Stability against breakup of charges (+3, +3, −2, −2) of masses (10, 1, 1, 1) in a plane

Four point charges move in a continuous plane, with H = Σ pᵢ²/2mᵢ + Σᵢ<ⱼ qᵢqⱼ/rᵢⱼ and ħ = 1. Particles 1 to 4 have charges +3, +3, −2, −2 and masses 10, 1, 1, 1. E is the bottom of the spectrum, at zero total momentum, with identical particles symmetric in space. Labels such as 13 name groups of particles. Is there a bound state, and by how much?

All bounds are rounded outwards (lower ones down, upper ones up), with T and the required −V rounded up. Percentages come from the printed numbers and, except the first trial function's, are rounded down.

By the HVZ theorem the continuum starts at the lowest breakup into two fragments. A trial energy proves binding only against lower bounds on those. A fragment with no attraction counts as 0, and a pair with attraction −g/r and ν = 1/mᵢ + 1/mⱼ has −2g²/ν. Triples are bounded below by a verified local energy (Barta) or by their pairs. Upper bounds come from Gaussians or from their own breakups. Rounded outwards:
13, 14: g = 6, ν = 1.1, energy [−65.455, −65.454]
23, 24: g = 6, ν = 2, energy −36
123, 124: [−65.558, −65.454], not shown to be below its pair 13
134: [−88.364, −87.993], at least 34% below its pair 13
234: [−49.163, −48.904], at least 35% below its pair 23

The breakups, up to symmetry, are:
fragments | their charges | energy
13 + 24 | +1, +1 | [−101.455, −101.454]
134 + 2 | −1, +3 | [−88.364, −87.993]
123 + 4 | +4, −2 | [−65.558, −65.454]
234 + 1 | −1, +3 | [−49.163, −48.904]
12 + 34 | +6, −4 | 0
The lowest is 13 + 24.

A first trial function is exp(−Σ aᵢⱼrᵢⱼ²), with a₁₃ = a₁₄ = 27, a₂₃ = a₂₄ = 2.2 and the rest zero. Its kinetic energy is Σaν ≈ (2 × 27 × 1.1 + 2 × 2.2 × 2) ≈ 68.2. Each ⟨1/r⟩ is √(2π/Ω), where Ω is the pair's resistance in a network of conductances aᵢⱼ: Ω₁₂ = 0.2458, Ω₁₃ = Ω₁₄ = 0.03564, Ω₂₃ = Ω₂₄ = 0.2444, Ω₃₄ = 0.06849. The potential energy is 9 × 5.056 − 12 × 13.28 − 12 × 5.070 + 4 × 9.578 ≈ −136.4. The total, about −68.2, is 33% short of −101.455.

Sums of such Gaussians, symmetrized and with every aᵢⱼ locally optimized as a random search adds terms, under a growing cap on their widths, give in ball arithmetic the upper bounds U. Margins are relative, and rounded down.
Gaussians | U | margin below −101.455 | seconds
1 | −80.2 | −21.0% | 0.01
3 | −96.8 | −4.59% | 0.04
8 | −105.9 | 4.38% | 0.1
20 | −108.454 | 6.89% | 0.5
60 | −108.951 | 7.38% | 1.4
200 | −108.999 | 7.43% | 6.4

U first passes −101.455 with eight Gaussians. The system is bound, by at least 7.54. A separate splitting of H into triples gives E ≥ −125.18, so the binding energy is at most 23.8.

In the last trial state (⟨1/r⟩ is rounded so as to raise the energy, and ⟨r⟩ is uncertified):
pairs | qᵢqⱼ | ⟨1/r⟩ | ⟨r⟩ | ⟨r⟩ of the pair alone
12 | +9 | 5.6904 | 0.251 | –
13, 14 | −6 | 16.507 | 0.136 | 0.0917
23, 24 | −6 | 8.6481 | 0.225 | 0.167
34 | +4 | 8.1633 | 0.204 | –
Its potential energy is thus V ≤ −217.99, and its kinetic energy is found to be T ≤ 74.602/m₁ + 17.023/m₂ + 42.259/m₃ + 42.259/m₄. For other masses the same state, best dilated, gives E ≤ −V²/(4T). That proves binding if it's below each breakup whose fragments don't have opposite charges, since a 1/r tail binds any that do. For example:
change | T | E ≤ | those breakups ≥ | verdict
m₁ × 0.8 | 110.87 | −107.15 | −100.00 (13 + 24) | bound
m₁ × 1.25 | 107.51 | −110.50 | −102.67 (13 + 24) | bound
m₂ × 0.8 | 113.26 | −104.89 | −97.46 (13 + 24) | bound
m₂ × 1.25 | 105.60 | −112.49 | −105.46 (13 + 24) | bound
m₃ × 0.8 | 119.57 | −99.35 | −97.46 (14 + 23) | bound
m₃ × 1.25 | 100.55 | −118.14 | −116.00 (13 + 24) | bound
m₃ and m₄ × 0.8 | 130.14 | −91.28 | −85.34 (13 + 24) | bound
m₃ and m₄ × 1.25 | 92.098 | −128.99 | −120.00 (13 + 24) | bound
At the original masses it's enough that −V ≥ 210.33 > √(4 × 109.01 × 101.455). The repulsions add up to at most 83.87 and can only raise thresholds, so they could all be 9.1% stronger.